Two strictly correlated electrons in a Gaussian cloud with a Gaussian core

In continuous three-dimensional space, two electrons have a density ρ that is the sum of a part ∝ exp(−r²), holding 0.5, and a part ∝ exp(−r²/9), holding 1.5. Pairs at distance d repel with w = 1/d. V is the least mean repulsion of any plan, a joint distribution of the two positions with density ρ.

Bounds on the repulsion are rounded outwards (lower ones down, upper ones up). Percentages come from the printed numbers, and the most that a wavefunction can save is rounded up.

The distance is at most r₁ + r₂, with equality on opposite sides of the centre. Its mean is therefore at most ∫rρ ≈ 0.5·1.128 + 1.5·3.385 ≈ 5.642, and as w is falling and convex, V ≥ w(∫rρ) ≥ 0.177. Placing the second electron at −r₁ gives V ≤ ∫ρ/(4r) ≤ 0.283. Convexity also makes it best to match small radii with large ones, since swapping partners brings two distances closer together whenever one pair has both larger radii. With N(r) the mean number within r, the optimal plan has N(r₁) = t and N(r₂) = 2 − t, for t uniform in (0, 1). The two radii meet at r = 2.66.

To bound its energy, cut t into K equal slices. Since w is convex, a pair's mean repulsion in a slice is at least w at its mean distance (Jensen), and at most the chord of w there, drawn across all distances that the positions' ranges allow (w at the least, if they are unbounded). For K = 5, with the chords from unrounded radii:
t | inner radius | outer radius | mean distance | repulsion ≥ | ≤
0 to 0.2 | 0 to 0.897 | 5.02 to ∞ | 0.640 + 5.89 | 0.1531 | 0.1994
0.2 to 0.4 | 0.897 to 1.27 | 4.22 to 5.02 | 1.0873 + 4.5853 | 0.1762 | 0.1782
0.4 to 0.6 | 1.27 to 1.68 | 3.64 to 4.22 | 1.47 + 3.92 | 0.1855 | 0.1871
0.6 to 0.8 | 1.68 to 2.16 | 3.14 to 3.64 | 1.917 + 3.388 | 0.1885 | 0.1902
0.8 to 1 | 2.16 to 2.66 | 2.66 to 3.14 | 2.413 + 2.901 | 0.1881 | 0.1899

Averaging over the slices, with the last upper bound standing for V in gap/V:
K | V ≥ | V ≤ | gap/V | time
1 | 0.177 | 0.376 | 111% | <0.01 s
2 | 0.177 | 0.227 | 28% | <0.01 s
5 | 0.17828 | 0.18896 | 6.0% | 0.01 s
20 | 0.17853 | 0.17985 | 0.74% | 0.03 s
100 | 0.178570 | 0.178714 | 0.081% | 0.1 s
500 | 0.1785745 | 0.1785927 | 0.010% | 0.8 s

The dual certificate is the Kantorovich potential u, with u′(r) = w′(r + f), where f is the partner's radius, and u(∞) = 0. Then u(r₁) + u(r₂) − w(d) is greatest on the plan, where it equals 0.344, so V = ∫ρu − 0.344. Uncertified values:
r | N(r) | f | w(r + f) | u(r) | u(f)
0.29 | 0.010 | 7.433 | 0.129 | 0.341 | 0.133
0.52 | 0.051 | 6.25 | 0.148 | 0.336 | 0.156
0.79 | 0.149 | 5.31 | 0.164 | 0.330 | 0.179
1.1 | 0.306 | 4.55 | 0.177 | 0.320 | 0.201
1.4 | 0.466 | 4.01 | 0.185 | 0.311 | 0.218
1.7 | 0.609 | 3.62 | 0.188 | 0.300 | 0.232
2 | 0.735 | 3.30 | 0.189 | 0.289 | 0.243
2.4 | 0.895 | 2.91 | 0.188 | 0.275 | 0.257
2.8 | 1.058 | 2.52 | 0.188 | 0.261 | 0.271
3.4 | 1.306 | 1.90 | 0.189 | 0.240 | 0.293
4.2 | 1.595 | 1.28 | 0.182 | 0.212 | 0.315
5.3 | 1.849 | 0.793 | 0.164 | 0.179 | 0.329

Two independent electrons with this density would repel by half the Hartree energy, 0.3333. Keeping one inside r = 2.66 and one outside, at random angles, gives the outer one's ⟨1/r⟩ = 0.2576, which gains 49% of the possible saving. No wavefunction with this density can save more than 46.5% of the 0.3333.